The ⁷D terms of g⁸ with a reversed quadrupole force: a test of Hund's first rule by pair counting

Eight electrons occupy the 18 states of one l = 4 shell, without spin–orbit coupling. With n_λ the number of pairs of orbital angular momentum λ,
H = 79 n₀ − 100 n₁ − 46 n₂ − 53 n₃ + 23 n₄ + 31 n₅ + 72 n₆ − 2 n₇ − 38 n₈,
scaled and rounded from Coulomb repulsion on a sphere's surface, with the monopole part dropped and the quadrupole part reversed. Bound E, the lowest of the two ⁷D terms, and compare it with the term that Hund's rules pick.

Bounds are rounded outwards (lower ones down, upper ones up), and the certificate's collected terms down. Gaps and percentages come from the printed numbers.

Hund's term ⁹G occurs once and contains the determinant with m = 4, 3, 2, 1, 0, −1, −2, −3 up. That has n₁ = 7/3, n₃ = 49/9, n₅ = 77/9 and n₇ = 35/3, so E(⁹G) = −280.

Minimizing ⟨H⟩ over mean n_λ ≥ 0, under conditions that every state obeys, bounds E from below. Of the 28 pairs, spin 3 makes Y = n₁ + n₃ + n₅ + n₇ = S(S + 1)/2 + 3·8·6/8 = 24 triplets. L = 2 fixes X = 2 n₁ + 6 n₂ + 12 n₃ + 20 n₄ + 30 n₅ + 42 n₆ + 56 n₇ + 72 n₈ at 6 + 8·6·20 = 966. So E ≥ −1408.7, at n₁ = 37/3, n₇ = 35/3 and n₈ = 4. The squares of the charge and spin multipoles of rank k ≤ 8 can't be negative: G_k = 8 + 2 Σ R_k n_λ ≥ 0 and G′_k = 24 + 2 (Σ_(λ odd) − 3 Σ_(λ even)) R_k n_λ ≥ 0, with the 6j symbol R_k = 9(−1)^λ{4 4 λ; 4 4 k}. With v particles unpaired (the seniority), the quasi-spin Casimir gives n₀ = (8 − v)(12 − v)/36. Only v = 8 occurs here, so n₀ = 0.

Each step imposes the violated condition that raises the bound most. Only the closest runners-up are named, and bounds come from the unrounded minima.
1. G₈ = 8 + (24310 n₀ − 19448 n₁ + 12376 n₂ − 6188 n₃ + 2380 n₄ − 680 n₅ + 136 n₆ − 17 n₇ + n₈)/12155 is −11.7 there. Imposing G₈ ≥ 0 gives E ≥ −982.2, at n₁ ≈ 0.289, n₃ ≈ 14.78, n₇ ≈ 8.93 and n₈ = 4. In its place, G₃ (which was −19) would give −1106.7, G′₃ (which was −11) would give −1230.8 and G′₁ (which was −9.3) would give −1330.0.
2. G₄ = 8 + (2002 n₀ + 1001 n₁ − 299 n₂ − 949 n₃ − 467 n₄ + 581 n₅ + 721 n₆ − 784 n₇ + 196 n₈)/1001 is −11.9 there. Imposing G₄ ≥ 0 gives E ≥ −968.4, at n₁ ≈ 6.74, n₂ ≈ 3.54, n₃ ≈ 1.56, n₇ ≈ 15.70 and n₈ ≈ 0.464. In its place, G₇ (which was −7.0) would give −977.5 and G′₁ (which was −9.3) would give −979.5.
3. G₃ = 8 − (770 n₀ + 539 n₁ + 167 n₂ − 191 n₃ − 365 n₄ − 245 n₅ + 119 n₆ + 392 n₇ − 196 n₈)/385 is −17.9 there. Imposing G₃ ≥ 0 gives E ≥ −758.3, at n₁ ≈ 3.47, n₂ ≈ 1.19, n₃ ≈ 6.71, n₅ ≈ 4.04, n₇ ≈ 9.78 and n₈ ≈ 2.81.
Now all 16 hold. For a certificate, subtract the conditions with rounded multipliers, collect terms, and give all 28 pairs the lowest coefficient:
H ≥ H − 63.32 G₈ − 26.49 G₄ − 11.71 G₃ − 91.62 (Y − 24) − 0.7322 (X − 966)
≥ 2094.025 − 77.200 n₀ − 101.869 n₁ − 101.873 n₂ − 101.867 n₃ − 2.786 n₄ − 101.871 n₅ + 25.078 n₆ − 101.865 n₇ − 101.872 n₈
≥ 2094.025 − 28·101.873 ≥ −758.5. The unrounded certificate, which isn't printed, proves the stronger −758.3.

The best ⁷D vector in 26 determinants, with n_λ ≈ 0, 1.99, 0.88, 5.68, 0.59, 7.23, 1.08, 9.11, 1.45, gives E ≤ −297.4. Its excess of 461.1 over −758.5 comes from the certificate's terms (multiplier times value in the unrounded state), led by 63.32·2.53 for G₈ (34.7%), 126.951·1.08 for n₆ (29.7%), 99.087·0.594 for n₄ (12.8%), 26.49·2.19 for G₄ (12.6%) and 11.71·3.94 for G₃ (10.0%). The linear program (3 ms) leaves a gap of 2649% of 17.4, that vector's distance to ⁹G. For O cubic in the fermion operators, O†O + OO† ≥ 0 has no three-body part. These T1 and T2 conditions (0.1 s) raise the bound to −564.2 (gap 1533%).
So −284.2 ≤ E − E(⁹G) ≤ −17.4, with the lower bound from the run with T1 and T2, whose own certificate isn't printed. The trial state proves that ⁹G isn't the ground term.

Lower and upper bounds on the lowest term of each of these types, measured from ⁹G:
term | how many | linear program | + T1, T2 | at most
⁷P | 2 | −481.2 | −289.7 | −21.9
⁷D | 2 | −478.3 | −284.2 | −17.4
⁷F | 4 | −473.9 | −283.2 | −99.4
⁷G | 3 | −468.1 | −271.0 | −18.1
⁷H | 4 | −460.7 | −253.0 | −95.5
⁷I | 3 | −451.9 | −230.4 | 22.3
⁷K | 3 | −441.7 | −203.8 | −33.6
⁷L | 2 | −430.0 | −173.0 | −4.4
⁷M | 2 | −416.8 | −138.0 | 56.1